Entropy of the five-colouring problem on a two-dimensional net with coordination 3, 4 and 6

The infinite net has sites A, B, C and D in each cell (x,y). The bonds are A–B, A–C, A–C(0,−1), B–B(0,1), B–C(−1,0), C–C(0,1), C–D, D–D(0,1) and their translates, where a bare letter means cell 0. Each site has one of the colours a, b, c, d, e, and δᵢⱼ is 1 for equal colours and 0 otherwise. The Boltzmann weight has a factor (1 − δᵢⱼ) for each bond. Z sums these weights on a box of N sites with free boundaries. Bound p = lim (ln Z)/N, the entropy per site.

Bounds are rounded outwards (lower ones down, upper ones up). Gaps and percentages come from the printed numbers.

Label sublattices by y mod 2, and give the states a, b, c, d, e independent probabilities (1/2, 0, 0, 1/2, 0) on A₀; (1, 0, 0, 0, 0) on A₁; (0, 1/2, 0, 0, 1/2) on B₀ and C₁; (0, 0, 1/2, 1/2, 0) on B₁ and D₁; (0, 0, 1, 0, 0) on C₀; (1/3, 1/3, 0, 0, 1/3) on D₀, which breaks no exclusion. No state has an entropy above p, so p ≥ 0.5705.

Order the sites by y, then x, then letter, and write the weight as a product of one factor W per site, which depends on that site and on a few earlier ones, its shield. Summing over the last site turns its W into a number R(shield), and so on backwards, so each site multiplies Z by between min R and max R. Moving a positive factor from some sites in one W to their translates in another leaves p unchanged, and can make R more even. Each site is numbered 0, and its shield 1, 2, … is the first k of its list, but always includes those before the semicolon, with which it interacts.
A: C(0,−1); C(−1,0), B(0,−1), B(1,−1), D(0,−1), C(1,−1), D(−1,0), B(2,−1)
B: A, C(−1,0), B(0,−1); C(0,−1), D(−1,0), B(1,−1), D(0,−1), B(−1,0)
C: A, C(0,−1); B(1,−1), D(0,−1), C(1,−1), B, C(−1,0), B(2,−1)
D: C, D(0,−1); B, B(1,−1), C(1,−1), C(−1,0), B(2,−1), D(1,−1)
Shield states are listed up to permuting the colours. States that break an exclusion within the shield cannot occur, and are left out.

With nothing moved, only the sites that interact with site 0 matter.
A: W = (1 − δ₀₁), and R = 4 always.
B: W = (1 − δ₀₁)(1 − δ₀₂)(1 − δ₀₃), so R(aaa) = 4, R(aab) = R(aba) = R(abb) = 3, R(abc) = 2.
C: With the exclusion already obeyed on 1–2, W = (1 − δ₀₁)(1 − δ₀₂), and R = 3 always.
D: W = (1 − δ₀₁)(1 − δ₀₂), so R(aa) = 4, R(ab) = 3.
Hence 4 × 2 × 3 × 3 ≤ e^(4p) ≤ 4 × 4 × 3 × 4, and 1.069 ≤ p ≤ 1.315.

At k = 2, move factors from 1,2 of B to 0,2 of A.
A: W = (1 − δ₀₁) · (4/3)^δ₀₂, so R(aa) = 4, R(ab) = 4/3 + 3 = 13/3.
B: W = (1 − δ₀₁)(1 − δ₀₂)(1 − δ₀₃) · (3/4)^δ₁₂, so R(aaa) = R(aba) = R(abb) = 4×3/4 = 3, R(aab) = 3×3/4 = 9/4, R(abc) = 2.
C: With the exclusion already obeyed on 1–2, W = (1 − δ₀₁)(1 − δ₀₂), and R = 3 always.
D: W = (1 − δ₀₁)(1 − δ₀₂), so R(aa) = 4, R(ab) = 3.
Hence 4 × 2 × 3 × 3 ≤ e^(4p) ≤ 13/3 × 3 × 3 × 4, and 1.069 ≤ p ≤ 1.263.

At k = 4, move factors from 1,2 of B to 0,2 of A; 1,3 of B to 0,3 of A; 2,3 of B to 0,3 of C; 1,3 of C to 0,4 of A; 1,2 of D to 0,4 of C; 2,4 of B to 2,1 of A and 3,4 of B to 3,1 of A.
A: With the exclusion already obeyed on 1–4, W = (1 − δ₀₁) · (9/7)^(δ₀₂ + δ₀₃) · (9/10)^δ₀₄ · (14/13)^(δ₁₂ + δ₁₃), so R(aaab) = 294/65, R(aabb) = R(abab) = 291/65, R(aabc) = R(abac) = 293/65, R(abbb) = 2199/490, R(abbc) = 81/49 + 9/10 + 2 = 2231/490, R(abcb) = R(abcc) = 81/70 + 9/7 + 2 = 311/70, R(abcd) = 313/70.
B: With the exclusion already obeyed on 1–4, W = (1 − δ₀₁)(1 − δ₀₂)(1 − δ₀₃) · (7/9)^(δ₁₂ + δ₁₃ + δ₂₃) · (13/14)^(δ₂₄ + δ₃₄), so R(aaab) = 4×343/729 = 1372/729, R(aabb) = R(abab) = 3×13/18 = 13/6, R(aabc) = R(abac) = R(abbc) = 3×7/9 = 7/3, R(abbb) = 3×169/252 = 169/84, R(abcb) = R(abcc) = 2×13/14 = 13/7, R(abcd) = 2.
C: With the exclusion already obeyed on 1–2, 2–3 and 2–4, W = (1 − δ₀₁)(1 − δ₀₂) · (9/7)^δ₀₃ · (10/9)^δ₁₃ · (4/3)^δ₀₄, so R(abaa) = 3×10/9 = 10/3, R(abac) = 40/27 + 2×10/9 = 100/27, R(abca) = 9/7 + 2 = 23/7, R(abcc) = 12/7 + 2 = 26/7, R(abcd) = 9/7 + 4/3 + 1 = 76/21.
D: W = (1 − δ₀₁)(1 − δ₀₂) · (3/4)^δ₁₂, and R = 4×3/4 = 3 always.
Hence 311/70 × 13/7 × 23/7 × 3 ≤ e^(4p) ≤ 2231/490 × 7/3 × 26/7 × 3, and 1.099 ≤ p ≤ 1.194.

Next, arbitrary moved factors are optimized for each side separately, the lower one by a local search. The upper bound is then the Markov entropy decomposition, which replaces the entropy per site by that of a site given its shield. Gaps are relative to Δ ≈ 1.15, the midpoint of the best bounds.
k | shield states | p ≥ | p ≤ | gap/Δ | time
1 | 9 | 1.069 | 1.315 | 21% | 0.09 s
2 | 10 | 1.069 | 1.263 | 17% | 0.08 s
3 | 17 | 1.098 | 1.221 | 11% | 0.07 s
4 | 40 | 1.117 | 1.174 | 5.0% | 0.1 s
5 | 126 | 1.136 | 1.166 | 2.6% | 0.1 s
6 | 415 | 1.148 | 1.160 | 1.0% | 0.3 s
7 | 1,435 | 1.1511 | 1.1554 | 0.37% | 1 s
8 | 5,624 | 1.1518 | 1.1552 | 0.30% | 11 s

The Bethe approximation, 1.1632, lies 0.70% of Δ above the best upper bound. At k = 6, the upper bound is 1.315 with nothing moved, no better with one-site factors, 1.175 with pairs and 1.160 with triples, as with all factors.